Three lower bounds compared for a Coulomb potential with a 1/r⁴ core in three dimensions

(a) A particle in three dimensions has H = −∇² + V with V = 4/r⁴ − 4/r (ħ²/2m = 1). E₀ is its lowest energy. Bound E₀ by a solvable potential, by a factorization and by Temple's inequality.
(b) As in (a), with V = 4/r⁴ − 8/r.

Bounds are rounded outwards (lower ones down, upper ones up), and energy variances are rounded up. Gaps, percentages and ratios of misses come from the rounded numbers as printed.

(a) The ground state has no node, so work among radial states. Here ∇²ψ = ψ″ + 2ψ′/r, with weight r².

The Kratzer potential V₀ = 15/(4r²) − 65/(12r) has levels eₙ = −4225/(144(2n + 5)²). Since
  r⁴(V − V₀) = 17r³/12 − 15r²/4 + 4 = (17/12)r(r − 5/3)² + (35/36)(r − 85/42)² + 163/9072 ≥ 0
min–max gives E₀ ≥ −169/144.

For real W(r), integrating ‖ψ′ + Wψ‖² by parts gives H = A†A + U, with A = d/dr + W and U = V + div W − W², where div W = W′ + 2W/r (it is enough to treat ψ that vanish near r = 0). As A†A ≥ 0, E₀ ≥ inf U, and a number lies under U if the difference can be written with no negative term. With W = b + a/r², U = −b² + (2b − 4)/r − 2ab/r² + (4 − a²)/r⁴, and inf U is largest near a = −2.00 and b = 0.754. For W = 3/4 − 2/r²,
  div W = 3/(2r) and W² = 9/16 − 3/r² + 4/r⁴
  U = −9/16 − 5/(2r) + 3/r²
  r²(U + 13/12) = 25r²/48 − 5r/2 + 3 = (25/48)(r − 12/5)² ≥ 0
so E₀ ≥ −13/12 > −1.084.

Let E₁ be the bottom of the rest of the spectrum in this sector. The Kratzer potential V₀ = 36/(25r²) − 108/(25r) has levels eₙ = −2916/(25(5n + 9)²). Since
  r⁴(V − V₀ + 1/50) = r⁴/50 + 8r³/25 − 36r²/25 + 4 = (r − 5/2)²(r²/50 + 21r/50 + 107/200) + r/20 + 21/32 ≥ 0
min–max gives E₁ ≥ −729/1225 − 1/50 = −1507/2450 > −5/8. If E₁ ≥ ρ, then (H − E₀)(H − ρ) ≥ 0, so a state of mean energy η < ρ and variance σ² gives Temple's bounds η − σ²/(ρ − η) ≤ E₀ ≤ η.

For ψ = φ = r⁴ e^(−3r/2), (H + 9/4)ψ = (11/r − 20/r² + 4/r⁴)φ. Averaging over the normalized φ², ⟨rⁿ⁺¹⟩/⟨rⁿ⟩ = (n + 11)/3, so ⟨1/r⁸⟩ = 81/22400, ⟨1/r⁶⟩ = 27/5600, ⟨1/r⁵⟩ = 9/1120, ⟨1/r⁴⟩ = 9/560, ⟨1/r³⟩ = 3/80, ⟨1/r²⟩ = 1/10 and ⟨1/r⟩ = 3/10. Then
  (ψ, (H + 9/4)ψ) = ⟨11/r − 20/r² + 4/r⁴⟩ = 33/10 − 2 + 9/140 = 191/140
  ‖(H + 9/4)ψ‖² = ⟨121/r² − 440/r³ + 400/r⁴ + 88/r⁵ − 160/r⁶ + 16/r⁸⟩ = 121/10 − 33/2 + 45/7 + 99/140 − 27/35 + 81/1400 = 2831/1400
so η = −9/4 + 191/140 = −31/35 and σ² = 2831/1400 − (191/140)² < 0.161. Thus E₀ ≥ −31/35 − 0.161/(−5/8 + 31/35) > −1.504.

So −1.084 ≤ E₀ ≤ −0.885, a gap of 22% of the zero-point energy (0.890). Numerically (uncertified) E₀ ≈ −1.0000. On the same scale the lower bounds −1.174, −1.084 and −1.504 miss it by 20%, 9.4% and 57%, and the upper by 13%. Here the factorization comes 0.174/0.084 ≈ 2.1 times closer than the solvable potential.

(b) The Kratzer potential V₀ = 6/r² − 21/(2r) has levels eₙ = −441/(16(n + 3)²). Since
  r⁴(V − V₀ + 1/4) = r⁴/4 + 5r³/2 − 6r² + 4 = r(r − 4/3)²(r/4 + 19/6) + 2(r − 38/27)² + 28/729 ≥ 0
min–max gives E₀ ≥ −49/16 − 1/4 = −53/16.

With W = b + a/r², U = −b² + (2b − 8)/r − 2ab/r² + (4 − a²)/r⁴, and inf U is largest near a = −2.00 and b = 1.22. For W = 4/3 − 2/r²,
  div W = 8/(3r) and W² = 16/9 − 16/(3r²) + 4/r⁴
  U = −16/9 − 16/(3r) + 16/(3r²)
  r²(U + 28/9) = 4r²/3 − 16r/3 + 16/3 = (4/3)(r − 2)² ≥ 0
so E₀ ≥ −28/9 > −3.12.

The Kratzer potential V₀ = 40/(9r²) − 88/(9r) has levels eₙ = −1936/(9(3n + 8)²). Since
  r⁴(V − V₀ + 1/50) = r⁴/50 + 16r³/9 − 40r²/9 + 4 = (r − 5/3)²(r²/50 + 83r/45 + 35/54) + (r − 40/27)² + 7/1458 ≥ 0
min–max gives E₁ ≥ −16/9 − 1/50 = −809/450 > −9/5.

For ψ = φ = r⁵ e^(−3r), (H + 9)ψ = (28/r − 30/r² + 4/r⁴)φ. Averaging over the normalized φ², ⟨rⁿ⁺¹⟩/⟨rⁿ⟩ = (n + 13)/6, so ⟨1/r⁸⟩ = 162/1925, ⟨1/r⁶⟩ = 27/385, ⟨1/r⁵⟩ = 9/110, ⟨1/r⁴⟩ = 6/55, ⟨1/r³⟩ = 9/55, ⟨1/r²⟩ = 3/11 and ⟨1/r⟩ = 1/2. Then
  (ψ, (H + 9)ψ) = ⟨28/r − 30/r² + 4/r⁴⟩ = 14 − 90/11 + 24/55 = 344/55
  ‖(H + 9)ψ‖² = ⟨784/r² − 1680/r³ + 900/r⁴ + 224/r⁵ − 240/r⁶ + 16/r⁸⟩ = 2352/11 − 3024/11 + 1080/11 + 1008/55 − 1296/77 + 2592/1925 = 76872/1925
so η = −9 + 344/55 = −151/55 and σ² = 76872/1925 − (344/55)² = 3448/4235. Thus E₀ ≥ −151/55 − (3448/4235)/(−9/5 + 151/55) = −1641/455 > −3.61.

So −3.12 ≤ E₀ ≤ −2.74, a gap of 20% of the zero-point energy (1.90). Numerically (uncertified) E₀ ≈ −2.865. On the same scale the lower bounds −3.32, −3.12 and −3.61 miss it by 24%, 13% and 39%, and the upper by 6.6%. Here the factorization comes 0.455/0.255 ≈ 1.8 times closer than the solvable potential.